Two-electron density-matrix bounds for singlet H₂BAl, (8e, 10o)

The model geometry, chosen for the singlet, is planar C2v, with these bond lengths in Å: Al–B 2.24; each B–H 1.22. Angle: H1–B–H2 113°. H is the Coulomb Hamiltonian of 8 electrons in the 10 natural orbitals of a ¹A₁ CASSCF/cc-pVDZ solution, with 6 inner orbitals (4 a₁, 1 b₁, 1 b₂) kept full. This finite model is defined by its integrals in double precision, and its lower bounds say nothing about the continuum.

Orbitals (C2v labels; main atomic weights):
1 (a₁): σ(B–H); H 1s 51%, B 2s 31%
2 (b₂): σ(B–H); B 2p 50%, H 1s 49%
3 (a₁): σ(Al–B); B 2p 38%, Al 3s 24%, B 2s 19%
4 (a₁): on Al; Al 3s 65%, Al 3p 30%
5 (b₁): Al 3pπ
6 (b₂): Al 3p
7 (b₁): B 2pπ
8 (a₁): σ*(Al–B); B 2s 36%, Al 3p 34%
9 (b₂): σ*(B–H); H 1s 49%, B 2p 45%
10 (a₁): σ*(Al–B, B–H); H 1s 37%, B 2p 33%, non-valence 10%

The determinant Φ with occupations |2222000000⟩ lies at −267.6804 hartree. E is H's lowest singlet eigenvalue, in millihartree (mEh) from there, and −E will be called the correlation energy. How closely does each positivity condition bound E, and what does it forbid?

Energy bounds are rounded outwards (lower ones down, upper ones up). The gaps and percentages that follow come from the printed numbers, and are rounded down where marked ≥.

⟨H⟩ is linear in the one- and two-electron density matrices (the moments), so its minimum under conditions that every state obeys is a lower bound, here certified in interval arithmetic. The minimizing moments are called the optimum. With annihilators a, occupations n = a†a and their total N, ⟨B†B⟩ ≥ 0 for any linear combination B of monomials aa (D), a†a† (Q) or a†a (G). For aaa (T1) or a†aa (T2), the three-electron terms cancel in ⟨B†B + BB†⟩ ≥ 0. The moments are spin-invariant, and obey the sum rules ⟨X(N − 8)⟩ = ⟨XS_z⟩ = 0 for X = 1 or a†a. So the 8 electrons form 10 singlet and 18 triplet pairs, and the 12 holes 21 and 45. The 821 distinct moments fill blocks of these sizes.
operators | A₁ | A₂ | B₁ | B₂
D, Q, spin 0 | 24 | 6 | 10 | 15
D, Q, spin 1 | 14 | 6 | 10 | 15
G, spin 0 | 38 | 12 | 20 | 30
G, spin 1 | 38 | 12 | 20 | 30
T1, spin 1/2 | 105 | 60 | 70 | 95
T1, spin 3/2 | 30 | 30 | 26 | 34
T2, spin 1/2 | 320 | 180 | 212 | 288
T2, spin 3/2 | 135 | 90 | 96 | 129

H couples Φ by V = 77 mEh to a function with occupations |2220020000⟩ that lies Δ = 348 above it, so those two alone reach about Δ/2 − √(V² + Δ²/4) = −16. Full CI (3,644 ¹A₁ functions) gives a state Ψ with the leading weights |2222000000⟩ 0.891, |2220020000⟩ 0.030, |2220200000⟩ 0.028, |2202002000⟩ 0.0064, |2202101000⟩ 0.0047, |1122000011⟩ 0.0042 and occupations 1.983, 1.978, 1.950, 1.863, 0.071, 0.066, 0.030, 0.021, 0.020, 0.019. Ψ proves E ≤ −87.809 and is numerically exact, so a lower bound's gap to that is its own slack. Among cheaper upper bounds, CISD (105 functions) gives −81.8, CISDT (481 functions) gives −82.1 and CISDTQ (1,451 functions) gives −87.673.

In the ladder, Pauli caps each spin orbital at one electron. An eigenvalue is the least value of a condition's mean square over B with coefficients of norm 1, and the last column has those below −10⁻⁵ of the next two conditions, at each optimum.
conditions | E ≥ | gap | gap over −E | seconds | eigenvalues
D | −2930 | 2842.191 | 3237% | 0.5 | Q −2.9, G −12
D+Pauli | −2185 | 2097.191 | 2388% | 0.5 | Q −1.0, G −5.3
DQ | −715 | 627.191 | 714% | 0.5 | G −2.0, T1 −0.49
DG | −103.37 | 15.561 | 18% | 0.8 | Q −0.032, T1 −0.031
DQG | −100.52 | 12.711 | 14% | 0.9 | T1 −0.010, T2 −0.017
DQG+T1 | −94.12 | 6.311 | 7.2% | 1.8 | T2 −0.0071
DQG+T2 | −88.046 | 0.237 | 0.27% | 12 | –
DQG+T1+T2 | −88.046 | 0.237 | 0.27% | 11 | –

D alone lets orbital 1 [σ(B–H)] hold 3.74 electrons, and Pauli closes 26% of the D gap.

The D+Pauli optimum violates Q, for example on orbitals 1, 2 [σ(B–H)]. For B = a†₁↑a†₂↓, B†B = (1−n₁↑)(1−n₂↓) = 1 − n₁↑ − n₂↓ + n₁↑n₂↓ has the mean 0.004 in Ψ, but −0.853 in that optimum. In all, Q closes 70% of the D+Pauli gap. Imposing this inequality alone gives E ≥ −1854, or 23% of the gain from Q. All of Q on these 2 orbitals gives E ≥ −1545, or 44% of that gain.

The DQ optimum violates G, for example on orbitals 6 [Al 3p] and 9 [σ*(B–H)]. For B = a†₆↑a₉↓, B†B = (1−n₆↑)n₉↓ = n₉↓ − n₆↑n₉↓ has the mean 0.010 in Ψ, but −0.418 in that optimum. In all, G closes 98% of the DQ gap. Imposing this inequality alone gains next to nothing. All of G on these 2 orbitals gives E ≥ −713, or 0.3% of the gain from G.

The DG optimum violates Q, for example on orbitals 1, 2 [σ(B–H)], 9 [σ*(B–H)] and 10 [σ*(Al–B, B–H)]. Take B₁ = a†₉↑a†₉↓, B₂ = a†₁₀↑a†₁₀↓, B₃ = a†₁↑a†₁↓ and B₄ = a†₂↑a†₂↓.
rounded mean of | Ψ | DG
B₁†B₁ = (1−n₉↑)(1−n₉↓) = 1 − n₉↑ − n₉↓ + n₉↑n₉↓ | 0.9849 | 0.9857
B₂†B₂ = (1−n₁₀↑)(1−n₁₀↓) = 1 − n₁₀↑ − n₁₀↓ + n₁₀↑n₁₀↓ | 0.9849 | 0.9840
B₃†B₃ = (1−n₁↑)(1−n₁↓) = 1 − n₁↑ − n₁↓ + n₁↑n₁↓ | 0.0041 | 0.0080
B₄†B₄ = (1−n₂↑)(1−n₂↓) = 1 − n₂↑ − n₂↓ + n₂↑n₂↓ | 0.0060 | 0.0073
B₁†B₂ = a₉↓a₉↑a†₁₀↑a†₁₀↓ = a†₁₀↑a†₁₀↓a₉↓a₉↑ | 0.0033 | 0.0056
B₁†B₃ = a₉↓a₉↑a†₁↑a†₁↓ = a†₁↑a†₁↓a₉↓a₉↑ | −0.0272 | −0.0367
B₁†B₄ = a₉↓a₉↑a†₂↑a†₂↓ = a†₂↑a†₂↓a₉↓a₉↑ | −0.0615 | −0.0717
B₂†B₃ = a₁₀↓a₁₀↑a†₁↑a†₁↓ = a†₁↑a†₁↓a₁₀↓a₁₀↑ | −0.0446 | −0.0781
B₂†B₄ = a₁₀↓a₁₀↑a†₂↑a†₂↓ = a†₂↑a†₂↓a₁₀↓a₁₀↑ | −0.0276 | −0.0355
B₃†B₄ = a₁↓a₁↑a†₂↑a†₂↓ = a†₂↑a†₂↓a₁↓a₁↑ | 0.0042 | −0.0004
For B = B₁ + B₂ + 7B₃ + 7B₄, the last column gives ⟨B†B⟩ = 0.9857 + 0.9840 + 49×0.0080 + 49×0.0073 + 2×0.0056 − 14×0.0367 − 14×0.0717 − 14×0.0781 − 14×0.0355 − 98×0.0004 = −0.4166, against 0.6303 in Ψ. In all, Q closes 18% of the DG gap. Imposing this 4×4 block alone gives E ≥ −103.25, or 4.2% of the gain from Q. All of Q on these 4 orbitals gives E ≥ −103.24, or 4.6% of that gain.

The DQG optimum violates T1, for example on orbitals 1 [σ(B–H)], 4 [on Al], 8 [σ*(Al–B)] and 10 [σ*(Al–B, B–H)]. Take B₁ = a₈↑a₄↑a₁↑ and B₂ = a₁₀↑a₄↑a₁↑ (braces are anticommutators).
rounded mean of | Ψ | DQG
{B₁†, B₁} = n₁↑n₄↑n₈↑ + (1−n₁↑)(1−n₄↑)(1−n₈↑) = 1 − n₁↑ − n₄↑ − n₈↑ + n₁↑n₄↑ + n₁↑n₈↑ + n₄↑n₈↑ | 0.0069 | 0.0049
{B₂†, B₂} = n₁↑n₄↑n₁₀↑ + (1−n₁↑)(1−n₄↑)(1−n₁₀↑) | 0.0044 | −0.0002
{B₁†, B₂} = [n₁↑n₄↑ − (1−n₁↑)(1−n₄↑)]a†₈↑a₁₀↑ = −(1 − n₁↑ − n₄↑)a†₈↑a₁₀↑ | 0.0017 | 0.0046
The last column's −0.0002 for B₂ is already impossible, and the cross term makes it worse. For B = B₁ − B₂, ⟨B†B + BB†⟩ = 0.0049 − 0.0002 − 2×0.0046 = −0.0045, against 0.0079 in Ψ. In all, T1 closes 50% of the DQG gap. Imposing this 2×2 block alone gains next to nothing. All of T1 on these 4 orbitals gains next to nothing.

The DQG optimum violates T2, for example on orbitals 2 [σ(B–H)], 3 [σ(Al–B)], 4 [on Al] and 9 [σ*(B–H)]. Take B₁ = a†₃↑a₉↑a₂↑ and B₂ = a†₄↑a₉↑a₂↑.
rounded mean of | Ψ | DQG
{B₁†, B₁} = n₂↑(1−n₃↑)n₉↑ + (1−n₂↑)n₃↑(1−n₉↑) = n₃↑ − n₂↑n₃↑ + n₂↑n₉↑ − n₃↑n₉↑ | 0.0043 | 0.0026
{B₂†, B₂} = n₂↑(1−n₄↑)n₉↑ + (1−n₂↑)n₄↑(1−n₉↑) | 0.0039 | 0.0003
{B₁†, B₂} = −[n₂↑n₉↑ − (1−n₂↑)(1−n₉↑)]a†₄↑a₃↑ = (1 − n₂↑ − n₉↑)a†₄↑a₃↑ | 0.0002 | 0.0052
In the last column the cross term's size exceeds the Cauchy–Schwarz limit √(0.0026×0.0003) = 0.0009. For B = B₁ − B₂, ⟨B†B + BB†⟩ = 0.0026 + 0.0003 − 2×0.0052 = −0.0075, against 0.0078 in Ψ. In all, T2 closes 98% of the DQG gap. Imposing this 2×2 block alone gives E ≥ −100.48, or 0.3% of the gain from T2. All of T2 on these 4 orbitals gives E ≥ −100.32, or 1.6% of that gain.

The DQG+T1 optimum violates T2, for example on orbitals 3 [σ(Al–B)] and 4 [on Al]. Take B₁ = a†₄↓a₄↑a₃↑ and B₂ = a†₃↓a₄↑a₃↑.
rounded mean of | Ψ | DQG+T1
{B₁†, B₁} = n₃↑n₄↑(1−n₄↓) + (1−n₃↑)(1−n₄↑)n₄↓ = n₄↓ + n₃↑n₄↑ − n₃↑n₄↓ − n₄↑n₄↓ | 0.0013 | 0.0022
{B₂†, B₂} = n₃↑(1−n₃↓)n₄↑ + (1−n₃↑)n₃↓(1−n₄↑) | 0.0024 | 0.0012
{B₁†, B₂} = −[n₃↑n₄↑ − (1−n₃↑)(1−n₄↑)]a†₃↓a₄↓ = (1 − n₃↑ − n₄↑)a†₃↓a₄↓ | 0.0009 | 0.0035
In the last column the cross term's size exceeds the Cauchy–Schwarz limit √(0.0022×0.0012) = 0.0016. For B = B₁ − B₂, ⟨B†B + BB†⟩ = 0.0022 + 0.0012 − 2×0.0035 = −0.0036, against 0.0019 in Ψ. In all, T2 closes 96% of the DQG+T1 gap. Imposing this 2×2 block alone gives E ≥ −94.03, or 1.5% of the gain from T2. All of T2 on these 2 orbitals gives E ≥ −94.03, or 1.5% of that gain.

The optima's moments, here and above, are uncertified. In this selection, n with no arrow counts both spins, and S is an orbital's spin.
rounded mean of | Ψ | DQG+T1+T2 | DQG+T1 | DQG | DQ
n₁ | 1.983 | 1.983 | 1.980 | 1.976 | 1.465
n₂ | 1.978 | 1.978 | 1.971 | 1.972 | 1.130
n₃ | 1.950 | 1.950 | 1.940 | 1.935 | 1.103
n₄ | 1.863 | 1.863 | 1.857 | 1.846 | 0.994
n₅ | 0.071 | 0.071 | 0.080 | 0.087 | 0.977
n₆ | 0.066 | 0.066 | 0.071 | 0.072 | 0.971
n₇ | 0.030 | 0.030 | 0.035 | 0.037 | 0.177
n₈ | 0.021 | 0.021 | 0.023 | 0.027 | 0.334
n₉ | 0.020 | 0.020 | 0.022 | 0.025 | 0.443
n₁₀ | 0.019 | 0.019 | 0.021 | 0.023 | 0.405
a†₆↑a†₆↓a₄↓a₄↑ | −0.171 | −0.171 | −0.172 | −0.173 | −0.008
a†₅↑a†₅↓a₄↓a₄↑ | −0.163 | −0.163 | −0.150 | −0.160 | 0.097
a†₇↑a†₇↓a₃↓a₃↑ | −0.083 | −0.083 | −0.090 | −0.088 | −0.022
S₅·S₇ | −0.006 | −0.006 | −0.009 | −0.010 | 0.013
S₁·S₂ | −0.005 | −0.005 | −0.005 | −0.004 | 0.024

So −88.046 ≤ E ≤ −87.809. CISD provably holds at least 81.8/100.52 ≥ 81.3% of the correlation energy by DQG, and 81.8/88.046 ≥ 92.9% by DQG+T1+T2.